The best shape of cluster for the Hubbard model on the face-centred cubic lattice at n = 1

Spin-½ electrons move on an infinite three-dimensional lattice. The bond vectors, in the lattice basis, are (1,0,0), (0,1,0), (0,0,1), (1,0,−1), (1,−1,0), (0,1,−1). Each site has twelve bonds.

  H = −Σ_bonds t T_ij + Σ_sites U d_i,

with T_ij = Σ_σ (c†_iσ c_jσ + h.c.), n_i = n_i↑ + n_i↓ and d_i = n_i↑ n_i↓. Here t = 1 and U = 5. There is n = 1 electron per site, and e is the ground-state energy per site.

Which of these clusters of seven sites gives the highest lower bound on e? Sites are named by position, so 100 is the site at (1,0,0).
  (a) 021 022 030 102 110 111 211
  (b) 021 022 101 111 112 200 210
  (c) 020 021 022 101 111 112 120
  (d) 000 001 002 003 011 101 110
  (e) 020 021 022 101 110 120 121
  (f) 011 012 101 102 111 120 211
  (g) 011 012 020 021 101 110 111
  (h) 000 001 002 010 011 100 101
  (i) 001 002 010 011 100 101 110

Bounds are rounded outwards (lower ones down, upper ones up), and probabilities so that they add up to 1; a tiny safety margin can shift even round values. Gaps come from the printed numbers.

Averaging a ground state over the lattice's symmetries keeps its energy and gives equivalent terms equal means. So if a cluster operator h has the same total coefficient, for each type of term, as one cell of H − μ Σ n_i, then e − μ = ⟨h⟩, which is at least the lowest level λ of h over all sectors of particle number and Sᶻ. Each bound has its own best μ, and a cluster's means refer to a mixture of the lowest states of h with the right density. A cell has six bonds, so with the sites numbered as listed, equal weights are:
cluster | bonds | shape | weight of a bond | of a site
(a) | 12 13 16 46 56 67 | tree | 1 | 1/7
(b) | 12 14 25 34 36 45 47 67 | two 4-rings | 3/4 | 1/7
(c) | 12 17 23 25 27 36 45 56 57 | two triangles, 4-ring, one dangling site | 2/3 | 1/7
(d) | 12 23 25 26 34 35 36 56 57 67 | five triangles, two dangling sites | 3/5 | 1/7
(e) | 12 15 16 23 26 27 37 45 56 67 | four triangles, one dangling site | 3/5 | 1/7
(f) | 12 13 15 24 25 34 35 45 56 57 | four triangles, two dangling sites | 3/5 | 1/7
(g) | 12 13 14 15 16 17 24 27 34 36 47 56 57 67 | ten triangles | 3/7 | 1/7
(h) | 12 14 16 23 24 25 26 27 35 37 45 46 57 67 | ten triangles | 3/7 | 1/7
(i) | 12 13 14 15 16 24 26 34 35 37 46 47 56 57 67 | eleven triangles | 2/5 | 1/7

Upper bounds come from trial states. Uncorrelated sites, filled at random so as to minimize just the on-site terms, have energy 0. A Hartree–Fock state with no appreciable local spins and about equal densities on all sites gives e ≤ −1.3632. Separate rods holding 13/24 of the bonds, in matrix-product states of bond dimension 50, give e ≤ −0.8566. A gap is the distance from a lower bound to −1.3632, relative to the energy 1.3632 gained over the uncorrelated sites.

Each bound is at its best μ. N lists the particle numbers in one optimal mixture, with uncertified probabilities.
cluster | equal weights | optimized weights | gap | N | seconds
(a) | −5.7411 | −4.8789 | 258% | 4 (0.087), 5 (0.061), 6 (0.015), 7 (0.594), 8 (0.149), 9 (0.028), 10 (0.038), 11 (0.024), others (0.004) | 3
(b) | −4.8789 | −4.6085 | 238% | 7 (0.99), others (0.01) | 2
(c) | −4.9017 | −4.2491 | 212% | 7 | 4
(d) | −4.3686 | −3.1172 | 129% | 6 (0.02), 7 (0.96), 8 (0.02) | 4
(e) | −4.5451 | −3.9614 | 191% | 6 (0.167), 7 (0.667), 8 (0.166) | 4
(f) | −3.8972 | −3.4057 | 150% | 6 (0.27), 7 (0.46), 8 (0.27) | 2
(g) | −3.3857 | −2.9889 | 119% | 7 | 3
(h) | −3.3561 | −2.9853 | 119% | 7 | 2
(i) | −3.1892 | −2.9749 | 118% | 7 | 2

Cluster (i) is best either way. Here a cluster with more bonds always gives the better optimized bound. Reweighting helps (d) most, by 1.2514.

The weights of (a), at μ = 2.5, round to
  h = −1.5 T_16 − 4.5(T_46 + T_56 + T_67)/3 + 5 d_6 − 2.5 n_6.
With 0, 1, 2, … electrons the lowest levels are about 0.00, −4.50, −7.379, −7.379, −7.379, −7.379, −7.379, −7.379, −7.379, −7.379, −7.379, −7.379, −7.379, −4.50, 0.00. The proved minimum gives e ≥ −7.3789 + 2.5 = −4.8789.

The weights of (h), at μ = 5.32, round to
  h = −0.86(T_12 + T_23)/2 − 1.68(T_14 + T_16 + T_35 + T_37)/4 − 2.11(T_24 + T_25 + T_26 + T_27)/4 − 0.34(T_45 + T_67)/2 − 1.01(T_46 + T_57)/2 + 0.58(d_1 + d_3)/2 + 1.9 d_2 + 2.52(d_4 + d_5 + d_6 + d_7)/4 − 0.94(n_1 + n_3)/2 − 1.78 n_2 − 2.6(n_4 + n_5 + n_6 + n_7)/4.
The levels are about 0.00, −2.92, −5.47, −6.80, −8.04, −8.20, −8.287, −8.307, −8.272, −8.21, −7.98, −7.69, −7.17, −6.52, −5.64. The proved minimum gives e ≥ −8.3066 + 5.32 = −2.9866. A separate certificate, not shown, has less rounded coefficients, and its own minimum over all particle numbers gives −2.9853.

For (i), at μ = 3.46, h is the sum over rows of the coefficient times the average of the operators.
operators | equal share | mean at equal shares (uncertified) | optimized coefficient, rounded
T_ij, total −6:
  T_12, T_24, T_26 | 1/5 | 0.95 | −0.83
  T_13, T_15, T_34, T_47, T_56, T_67 | 2/5 | 0.76 | −2.23
  T_14, T_16, T_46 | 1/5 | 0.35 | −1.89
  T_35, T_37, T_57 | 1/5 | 0.68 | −1.05
d_i, total 5:
  d_1, d_4, d_6 | 3/7 | 0.18 | 2.78
  d_2 | 1/7 | 0.18 | 0.45
  d_3, d_5, d_7 | 3/7 | 0.22 | 1.77
n_i, total −3.46:
  n_1, n_4, n_6 | 3/7 | 0.97 | −2.16
  n_2 | 1/7 | 0.96 | −0.38
  n_3, n_5, n_7 | 3/7 | 1.05 | −0.92
The levels are about 0.00, −2.47, −4.78, −5.45, −6.04, −6.25, −6.431, −6.435, −6.35, −6.25, −5.96, −5.06, −4.16, −3.04, −1.92. The proved minimum gives e ≥ −6.4350 + 3.46 = −2.9750. A separate certificate with less rounded coefficients gives −2.9749. Equal weights let ⟨T_12⟩ exceed ⟨T_14⟩ by 0.60, and the optimum brings both to about 0.65.

The gap 1.6117 of (i) splits among the terms of H by the difference of their uncertified means:
term | coefficient per site | mean in the bound | in the best trial state | part of the gap
T_ij | −6 | 0.6492 | 0.4355 | 1.282
d_i | 5 | 0.1841 | 0.2500 | 0.330

Two shapes can share H, each adding its own λ. Pairing (i) with (a), (b), (c), (d), (e), (f), (g) or (h) gains nothing at this precision.

Result: −2.9749 ≤ e ≤ −1.3632, a gap of 118%. The lower bound comes from the separate certificate for cluster (i).

With U set to zero, the optimized bounds become (a) −6.0001, (b) −5.6569, (c) −5.3666, (d) −4.0001, (e) −5.0605, (f) −4.3924, (g) −4.0001, (h) −4.0001 and (i) −4.0001, so now (d), (g), (h) and (i) tie for best.